Three electrons on a ring with two barriers

Three electrons (ħ = m = 1) move in the continuum on a ring of circumference 8, with −4 ≤ x ≤ 4, in the potential v(x) = 2χ[−1.25, −0.75] + 2χ[0.75, 1.25], where χ is 1 on its interval and 0 elsewhere. They have the softened Coulomb repulsion w(r) = 2/√(r² + 1) along the chord r = (8/π)|sin(πΔx/8)|. E is the lowest doublet without flux. What does a flux Φ of half a quantum do?

Bounds, including those on w and one-electron levels, are rounded outwards (lower ones down, upper ones up). Tabulated gaps come from the printed numbers.

The lowest one-electron levels are:
Φ | orbital | free wavenumber | energy to first order in v | certified at least
0 | 1 | 0 | 0 + 0.250 | 0.103
0 | 2, 3 | ±(1/4)π | 0.308 + 0.250 ± 0 | 0.451, 0.608
0 | 4, 5 | ±(1/2)π | 1.234 + 0.250 ± 0.225 | 1.256, 1.667
½ | 1, 2 | ±(1/8)π | 0.077 + 0.250 ± 0.176 | 0.114, 0.369
½ | 3, 4 | ±(3/8)π | 0.694 + 0.250 ± 0.167 | 0.812, 0.987
Dropping w gives E ≥ 2 × 0.103 + 0.451 = 0.657, and w ≥ w(8/π) ≥ 0.731 for each of three pairs raises that to 2.850.

A preliminary trial state gives E ≤ 3.8. Bazley's inequality w ≥ P[P(w + c)⁻¹P]⁻¹P − c holds for any projection P and shift c > 0. If P keeps the orbital products with energy under the cutoff 3.8 + 3c, all others stay at or above 3.8, and a finite matrix gives the bound. Projected singly, the pairs in the orbitals (1,1,2), even or odd under exchange, would trade means for harmonic means:
pair | number | ⟨w⟩ | 1/⟨1/(w + 0.7)⟩ − 0.7
(1,1) even | 1 | 1.311 | 1.224
(1,2) odd | 1.5 | 1.196 − 0.270 ≈ 0.926 | 0.900
(1,2) even | 0.5 | 1.196 + 0.270 ≈ 1.466 | 1.393
First order is about 0.657 + 1.311 + 1.5 × 0.926 + 0.5 × 1.466 ≈ 4.090. The cutoff 5.9 keeps 90 doublets and gives 3.794. The best trial state's main configurations in the first eight orbitals have these uncertified weights.
orbitals | energy | in that matrix's lowest state | in the best trial state
(1,1,3) | 2 × 0.103 + 0.608 = 0.814 | 0.8478 | 0.8475
(2,2,3) | 2 × 0.451 + 0.608 = 1.510 | 0.0876 | 0.0877
(1,1,4) | 2 × 0.103 + 1.256 = 1.462 | 0.0335 | 0.0336
(1,3,4) | 0.103 + 0.608 + 1.256 = 1.967 | 0.0115 | 0.0116
(1,2,5) | 0.103 + 0.451 + 1.667 = 2.221 | 0.0069 | 0.0069
(2,3,5) | 0.451 + 0.608 + 1.667 = 2.726 | 0.0027 | 0.0027
(1,3,3) | 0.103 + 2 × 0.608 = 1.319 | 0.0024 | 0.0024
all others | – | 0.0076 | 0.0076

Rayleigh–Ritz gives upper bounds, and gaps are relative to w's effect, 3.14.
c | cutoff | states | lower | upper | gap | time
0.7 | 5.9 | 90 | 3.79428 | 3.79498 | 0.022% | 70 ms
2 | 9.8 | 228 | 3.79464 | 3.79481 | 0.0054% | 0.11 s
5 | 18.8 | 618 | 3.79467 | 3.79479 | 0.0038% | 0.47 s
10 | 33.8 | 1552 | 3.79467 | 3.79479 | 0.0038% | 2.8 s
So 3.79467 ≤ E ≤ 3.79479. Even without w, the enclosures of the orbital energies would leave a gap of 4.5×10⁻⁵. The trial state has ⟨Σw⟩ ≈ 2.85 and largest natural occupations 1.791, 0.992, 0.195, 0.013.

The same method encloses the other states.
state | bound without w | main orbitals and weight | lower | upper | minus E
lowest quartet at Φ = 0 | 1.162 | (1,2,3), 98% | 3.90283 | 3.90296 | [0.10804, 0.10829]
lowest doublet at Φ = ½ | 0.597 | (1,1,2), 73% | 3.69759 | 3.69770 | [−0.09720, −0.09697]
lowest quartet at Φ = ½ | 1.295 | (1,2,3), 99% | 4.009843 | 4.009944 | [0.215053, 0.215274]
The flux lowers the ground state by between 0.09697 and 0.09720. The ground state is a doublet at both fluxes.

Other repulsions give:
w | ground state at Φ = 0 | at Φ = ½ | shift
0.2/√(r² + 1) | doublet [0.99902, 0.99908] | doublet [0.93027, 0.93035] | [−0.06881, −0.06867]
0.5/√(r² + 1) | doublet [1.49784, 1.49791] | doublet [1.41704, 1.41713] | [−0.08087, −0.08071]
1/√(r² + 1) | doublet [2.30058, 2.30067] | doublet [2.20215, 2.20225] | [−0.09852, −0.09833]
3/√(r² + 1) | doublet [5.19995, 5.20006] | doublet [5.12649, 5.12662] | [−0.07357, −0.07333]